Three lower bounds compared for a linear rotor in an axial field

(a) A linear rotor has H = L² + V with V = (1/2) cos θ − cos²θ, in units of its rotational constant. E₀ is its lowest energy with L_z = 2. Bound E₀ by a solvable potential, by a factorization and by Temple's inequality.
(b) As in (a), with V = (1/2) cos θ − 4 cos²θ.

Bounds are rounded outwards (lower ones down, upper ones up), and energy variances are rounded up. Gaps, percentages and ratios of misses come from the rounded numbers as printed.

(a) Writing ψ = f(θ) sin²θ e^(2iϕ) turns H into −∇² + V on f, where ∇²f = f″ + 5f′ cot θ, with weight sin⁵θ, and V gains the constant 6. With c = cos θ ∈ [−1, 1] and the constant 6 included, V = −c² + c/2 + 6.

Without V, level n is n(n + 5). Since
  V − 9/2 = −c² + c/2 + 3/2 = (c + 1)(3/2 − c) ≥ 0
min–max gives E₀ ≥ 9/2.

For real W(θ), integrating ‖f′ + Wf‖² by parts gives H = A†A + U, with A = d/dθ + W and U = V + div W − W², where div W = W′ + 5W cot θ. As A†A ≥ 0, E₀ ≥ inf U, and a number lies under U if the difference can be written with no negative term. With W = ac sin θ, U = a²c⁴ + (−a² + 7a − 1)c² + c/2 + 6 − a, and inf U is largest near a = 0.240. For W = (c/4) sin θ,
  div W = 7c²/4 − 1/4 and W² = c²/16 − c⁴/16
  U = c⁴/16 + 11c²/16 + c/2 + 23/4
  U − 113/20 = c⁴/16 + 11c²/16 + c/2 + 1/10 = (5/8)(c + 2/5)² + c⁴/16 + c²/16 ≥ 0
so E₀ ≥ 113/20 = 5.65.

Let E₁ be the next level in this sector. Without V, level n is n(n + 5). Since
  V − 9/2 = −c² + c/2 + 3/2 = (c + 1)(3/2 − c) ≥ 0
min–max gives E₁ ≥ 6 + 9/2 = 21/2. If E₁ ≥ ρ, then (H − E₀)(H − ρ) ≥ 0, so a state of mean energy η < ρ and variance σ² gives Temple's bounds η − σ²/(ρ − η) ≤ E₀ ≤ η.

For f = 1 − c/8, (H − 6)f = c³/8 − 17c²/16 − c/4. Averaging over the normalized measure, ⟨cⁿ⁺²⟩/⟨cⁿ⟩ = (n + 1)/(n + 7) and odd moments vanish, so ⟨c²⟩ = 1/7, ⟨c⁴⟩ = 1/21 and ⟨c⁶⟩ = 5/231. Then
  ‖f‖² = ⟨c²/64 − c/4 + 1⟩ = 1/448 + 1 = 449/448
  (f, (H − 6)f) = ⟨−c⁴/64 + 33c³/128 − 33c²/32 − c/4⟩ = −1/1344 − 33/224 = −199/1344
  ‖(H − 6)f‖² = ⟨c⁶/64 − 17c⁵/64 + 273c⁴/256 + 17c³/32 + c²/16⟩ = 5/14784 + 13/256 + 1/112 = 3551/59136
so η = 6 + (−199/1344)/(449/448) = 7883/1347 and σ² = (3551/59136)/(449/448) − (199/1347)² < 0.0381. Thus E₀ ≥ 7883/1347 − 0.0381/(21/2 − 7883/1347) > 5.8440.

So 5.8440 ≤ E₀ ≤ 5.8523, a gap of 0.11% of the height above the bottom of the well (7.35). Numerically (uncertified) E₀ ≈ 5.84885. On the same scale the lower bounds 4.5000, 5.6500 and 5.8440 miss it by 18%, 2.7% and 0.066%, and the upper by 0.047%. Here Temple's inequality comes 0.19885/0.00485 = 41 times closer than the factorization.

(b) With c = cos θ ∈ [−1, 1] and the constant 6 included, V = −4c² + c/2 + 6.

Without V, level n is n(n + 5). Since
  V − 3/2 = −4c² + c/2 + 9/2 = (c + 1)(9/2 − 4c) ≥ 0
min–max gives E₀ ≥ 3/2.

With W = ac sin θ, U = a²c⁴ + (−a² + 7a − 4)c² + c/2 + 6 − a, and inf U is largest near a = 0.704. For W = (2c/3) sin θ,
  div W = 14c²/3 − 2/3 and W² = 4c²/9 − 4c⁴/9
  U = 4c⁴/9 + 2c²/9 + c/2 + 16/3
  U − 129/25 = 4c⁴/9 + 2c²/9 + c/2 + 13/75 = (4/9)(c² − 1/4)² + (4/9)(c + 9/16)² + 71/14400 ≥ 0
so E₀ ≥ 129/25 = 5.16.

Without V, level n is n(n + 5). Since
  V − 3/2 = −4c² + c/2 + 9/2 = (c + 1)(9/2 − 4c) ≥ 0
min–max gives E₁ ≥ 6 + 3/2 = 15/2.

For f = 1 − c/10 + 3c²/10, (H − 5)f = −6c⁴/5 + 11c³/20 + 9c²/20 − c/5 + 2/5. Averaging over the normalized measure, ⟨cⁿ⁺²⟩/⟨cⁿ⟩ = (n + 1)/(n + 7) and odd moments vanish, so ⟨c²⟩ = 1/7, ⟨c⁴⟩ = 1/21, ⟨c⁶⟩ = 5/231 and ⟨c⁸⟩ = 5/429. Then
  ‖f‖² = ⟨9c⁴/100 − 3c³/50 + 61c²/100 − c/5 + 1⟩ = 3/700 + 61/700 + 1 = 191/175
  (f, (H − 5)f) = ⟨−9c⁶/25 + 57c⁵/200 − 28c⁴/25 + 89c³/200 + 59c²/100 − 6c/25 + 2/5⟩ = −3/385 − 4/75 + 59/700 + 2/5 = 391/924
  ‖(H − 5)f‖² = ⟨36c⁸/25 − 33c⁷/25 − 311c⁶/400 + 39c⁵/40 − 391c⁴/400 + 13c³/50 + 2c²/5 − 4c/25 + 4/25⟩ = 12/715 − 311/18480 − 391/8400 + 2/35 + 4/25 = 388/2275
so η = 5 + (391/924)/(191/175) = 135835/25212 and σ² = (388/2275)/(191/175) − (9775/25212)² < 0.00595. Thus E₀ ≥ 135835/25212 − 0.00595/(15/2 − 135835/25212) > 5.38489.

So 5.38489 ≤ E₀ ≤ 5.38772, a gap of 0.029% of the height above the bottom of the well (9.89). Numerically (uncertified) E₀ ≈ 5.387363. On the same scale the lower bounds 1.50000, 5.16000 and 5.38489 miss it by 39%, 2.3% and 0.025%, and the upper by 0.0036%. Here Temple's inequality comes 0.227363/0.002473 ≈ 92 times closer than the factorization.